The Hartree–Fock weight in thioxanthone, from energy moments

Thioxanthone, C₁₃H₈OS, has the SMILES O=c1c2ccccc2sc2ccccc12, whose order numbers its heavy atoms. It is held planar, with these (y, z) in Å and their images under y → −y: O1 (0, 2.50), C2 (0, 1.27), C3 (−1.28, 0.52), C4 (−2.47, 1.27), C5 (−3.71, 0.66), C6 (−3.79, −0.74), C7 (−2.63, −1.50), C8 (−1.36, −0.89), S9 (0, −1.94). Hydrogens lie on the outer bisectors, with C–H = 1.09 Å. Ĥ is the Coulomb Hamiltonian of 6 of its 16 valence π electrons (104 electrons in all are frozen) in 10 orbitals: π₆² π₇² π₈² of Hartree–Fock (RHF) in 6-31G, and the 7 virtual π combinations closest to the STO-3G space. Its rounded integrals define a finite-basis problem, not the continuum one. Energies are in mEh, with totals counted from E(RHF) = −969.079 Eh. The Fock levels are π₆ −356 (16% on O1), π₇ −353 (17% each on C15 and C3), π₈ −298 (33% on S9), π₉ 124 (23% on C2), π₁₀ 187 (16% each on C10 and C8), π₁₁ 215, π₁₂ 223 (13% each on C14 and C4), π₁₃ 312 (28% on C2), π₁₄ 428 and π₁₅ 472 (13% each on C15 and C3). Percentages are uncertified weights of orbitals on atoms and, below, of vectors in excitations i → a of the RHF determinant (only the largest are listed).

ψ is the lowest of 2510 ¹A₁ states (in C₂v), with energy E₀. Bound w = |⟨Φ|ψ⟩|², for the RHF determinant Φ, from its Lanczos coefficients a_k (diagonal) and b_k, which encode its energy moments, and a sharp floor under the second level. Bounds are rounded outwards. Widths are taken from the printed bounds; other table entries, intermediate steps and diagnostics use unrounded values.

As exceptions, (V/D)², the share of the variance and the share of the slack come from the printed numbers.

The second ¹A₁ level (79% π₈ → π₉), rounded down, is β = 216. A verified Cholesky factorization of Ĥ − β plus a rank-one term proves that only ψ lies below it (this step needs the whole matrix, and is not timed below). So w is Φ's whole weight below 216. These are the heaviest excitations in ψ, each with the norm V and mean energy D of its part of ĤΦ, and the first-order weight (V/D)² (all uncertified):
excitation | coupling V | energy D | (V/D)² | weight in ψ
π₆ π₇ → π₉ π₁₁ | 39 | 807 | 0.0023 | 0.0040
π₆² → π₉² | 36 | 637 | 0.0032 | 0.0030
π₇ π₈ → π₉ π₁₀ | 36 | 669 | 0.0029 | 0.0027
π₆ π₈ → π₉ π₁₂ | 35 | 696 | 0.0025 | 0.0025
π₆ π₇ → π₁₁ π₁₂ | 41 | 984 | 0.0017 | 0.0023

Their V² make up 22% of the variance, b₁² = 179.08². With a₁ = 0, Cantelli's inequality gives w ≥ 216²/(216² + 179.08²) ≈ 0.592. Next, a₂ = 924.52, so the Ritz values are 462.26 ∓ √(462.26² + 179.08²) = −33.48 and 958.00. As E₀ is below the first, averaging (Ĥ − 958.00)² in Φ gives w ≤ (179.08² + 958.00²)/991.48² ≈ 0.967 (Gauss). For the other side, the pivots of the Lanczos matrix minus β start from d₁ = −216, with d₂ = 924.52 − 216 + 179.08²/216 = 857.0. Closing the chain with a* = β + b₂²/d₂ = 216 + 359.51²/857.0 = 366.8 makes β an eigenvalue, with the levels −48.5, 216 and 1123.8 (Gauss–Radau) and the lowest eigenvector (1, −0.2706, 0.2343). No spectrum with these moments has less weight below β (Chebyshev–Markov–Stieltjes), so w ≥ 1/(1 + 0.2706² + 0.2343²) ≈ 0.886.

Repeating this for 8 steps (30 ms to find a_k and b_k), the lowest levels also enclose E₀ (Lehmann, Ritz). The last column uses the uncertified w = 0.95222:
k | a_k | b_k | d_k | a* | E₀ ≥ | E₀ ≤ | w ≥ | w ≤ | width/(1 − w)
1 | 0 | 179 | −216 | 68 | −148.5 | 0 | 0.592 | 1 | 8.5
2 | 925 | 360 | 857 | 367 | −48.5 | −33.4 | 0.886 | 0.967 | 1.7
3 | 1322 | 586 | 955 | 575 | −40.0 | −37.0 | 0.935 | 0.957 | 0.46
4 | 1750 | 667 | 1175 | 595 | −38.23 | −37.66 | 0.9485 | 0.9535 | 0.10
5 | 1931 | 952 | 1336 | 895 | −37.94 | −37.77 | 0.9511 | 0.9528 | 0.036
6 | 2063 | 888 | 1168 | 891 | −37.866 | −37.818 | 0.95187 | 0.95243 | 0.012
7 | 2026 | 913 | 1134 | 951 | −37.847 | −37.830 | 0.95210 | 0.95231 | 0.0044
8 | 1994 | 931 | 1044 | 1046 | −37.8409 | −37.8355 | 0.952178 | 0.952258 | 0.0017

At k = 3, 78% of the slack is in the lower bound, whose spectrum puts 0.031 at 216. The true second level has 0.00022, and the heaviest excited levels have 0.0029 at 515 (14% π₇ π₈ → π₉ π₁₀), 0.0019 at 547 (18% π₆ π₇ → π₉ π₁₁) and 0.0043 at 591 (14% π₆ π₈ → π₁₀²), uncertified. Lowering β to 89 or 13 would leave w ≥ 0.892 or 0.689. Knowing E₀ = −37.84 would give Eckart's w ≥ 216/253.84 ≈ 0.850, and Gordon's w ≤ 1/(1 + (37.84/179.08)²) ≈ 0.958, and then [0.941, 0.954] at k = 2, [0.9502, 0.9525] at k = 3 and [0.95185, 0.95231] at k = 4.